One electron in NH₄¹⁰⁺, with neighbouring nuclei 1.2 bohr apart

Nuclei of charges 7, 1, 1, 1 and 1 are fixed with the last four 1.2 bohr from the first, in tetrahedral directions. In atomic units and in the continuum, an electron has h = −∇²/2 − Σ Zₖ/rₖ. Bound its lowest level E.

Final and intermediate bounds are rounded outwards (lower ones down, upper ones up), with their coefficients rounded in the safe direction and distances between nuclei down. Gaps come from the printed bounds.

1. The united atom. With kinetic shares 7/11, 1/11, 1/11, 1/11, 1/11, h is an average of atoms of charge 11, so E ≥ −11²/2 = −60.5.

2. A ball around each nucleus. For any vector field F, −∇² ≥ div F − F². Take F outward, of size Z(1 − x²) with x = r/a, in disjoint balls of radius a, and zero outside. In a ball that leaves the potential −W, with W ≤ Z²(1 − x²)²/2 + 2Zx/a + Σ Zₖ/(dₖ − ax), summed over the other nuclei at distances dₖ. That sum is convex, so it lies below its chord. The resulting quartic is convex for x ≥ 0.6, and below that x² − x⁴/2 ≥ 0.82x². Outside the balls the attraction is harmonic, so it peaks on a surface, where it's below W. Hence E ≥ −max W.
Nucleus 1, a = 0.78: the chord runs from 4/1.2 ≤ 3.334 to 4/0.42 ≤ 9.524, so
W ≤ 27.834 + 24.14x − 49x² + 49x⁴/2 ≤ max(27.834 + 24.14²/(4·40.18), 27.474) ≤ 31.46.
Nuclei 2, 3, 4 and 5, a = 0.42: the chord runs from 7/1.2 + 3/1.959 ≤ 7.365 to 7/0.78 + 3/1.539 ≤ 10.93, so
W ≤ 7.865 + 8.327x − x² + x⁴/2 ≤ max(7.865 + 0.6·8.327 − 0.36·0.82, 15.692) ≤ 15.70.
So E ≥ −31.46.

3. A trial state. Put e^(−s) at nucleus 1, with s = 7r. Its kinetic energy is (1/2)·7², and its potential is 7·v(s), with v = 1/s − (1/s + 1)e^(−2s).
Charge 7 at the centre: v = 1.
Charge 4 at distance 1.2: s = 8.4 and v ≥ 0.11904.
So E ≤ (1/2)·7² − 7·(7 + 4·0.11904) ≤ −27.83.

Result: −31.46 ≤ E ≤ −27.83. Relative to the trial state's total binding, 27.83, the gaps are 117% (united atom) and 13.0% (balls). The nuclei repel by 28/1.2 + 6/(1.2√(8/3)) ≥ 26.39, so the total is at least −5.07, above the −49/2 of separated nuclei.

Second case. Nuclei of charges 7, 1, 1, 1 and 1 are fixed with the last four 1.65 bohr from the first, in tetrahedral directions.

1. The united atom. As in the last case.

2. A ball around each nucleus.
Nucleus 1, a = 1.0725: the chord runs from 4/1.65 ≤ 2.425 to 4/0.5775 ≤ 6.927, so
W ≤ 26.925 + 17.56x − 49x² + 49x⁴/2 ≤ max(26.925 + 17.56²/(4·40.18), 19.985) ≤ 28.85.
Nuclei 2, 3, 4 and 5, a = 0.5775: the chord runs from 7/1.65 + 3/2.694 ≤ 5.357 to 7/1.0725 + 3/2.1165 ≤ 7.945, so
W ≤ 5.857 + 6.052x − x² + x⁴/2 ≤ max(5.857 + 0.6·6.052 − 0.36·0.82, 11.409) ≤ 11.41.
So E ≥ −28.85.

3. A trial state. Put e^(−s) at nucleus 1, with s = 7r. Its kinetic energy is (1/2)·7², and its potential is 7·v(s), with v = 1/s − (1/s + 1)e^(−2s).
Charge 7 at the centre: v = 1.
Charge 4 at distance 1.65: s = 11.55 and v ≥ 0.086580.
So E ≤ (1/2)·7² − 7·(7 + 4·0.086580) ≤ −26.92.

Result: −28.85 ≤ E ≤ −26.92. Relative to the trial state's total binding, 26.92, the gaps are 125% (united atom) and 7.2% (balls). The nuclei repel by 28/1.65 + 6/(1.65√(8/3)) ≥ 19.19, so the total is at least −9.66, above the −49/2 of separated nuclei.

Third case. Nuclei of charges 7, 1, 1, 1 and 1 are fixed with the last four 2 bohr from the first, in tetrahedral directions.

1. The united atom. As in the last case.

2. A ball around each nucleus.
Nucleus 1, a = 1.3: the chord runs from 4/2 = 2 to 4/0.7 ≤ 5.715, so
W ≤ 26.5 + 14.49x − 49x² + 49x⁴/2 ≤ max(26.5 + 14.49²/(4·40.18), 16.49) ≤ 27.81.
Nuclei 2, 3, 4 and 5, a = 0.7: the chord runs from 7/2 + 3/3.265 ≤ 4.419 to 7/1.3 + 3/2.565 ≤ 6.555, so
W ≤ 4.919 + 4.994x − x² + x⁴/2 ≤ max(4.919 + 0.6·4.994 − 0.36·0.82, 9.413) ≤ 9.42.
So E ≥ −27.81.

3. A trial state. Put e^(−s) at nucleus 1, with s = 7r. Its kinetic energy is (1/2)·7², and its potential is 7·v(s), with v = 1/s − (1/s + 1)e^(−2s).
Charge 7 at the centre: v = 1.
Charge 4 at distance 2: s = 14 and v ≥ 0.071428.
So E ≤ (1/2)·7² − 7·(7 + 4·0.071428) ≤ −26.49.

Result: −27.81 ≤ E ≤ −26.49. Relative to the trial state's total binding, 26.49, the gaps are 128% (united atom) and 5.0% (balls). The nuclei repel by 28/2 + 6/(2√(8/3)) ≥ 15.83, so the total is at least −11.98, above the −49/2 of separated nuclei.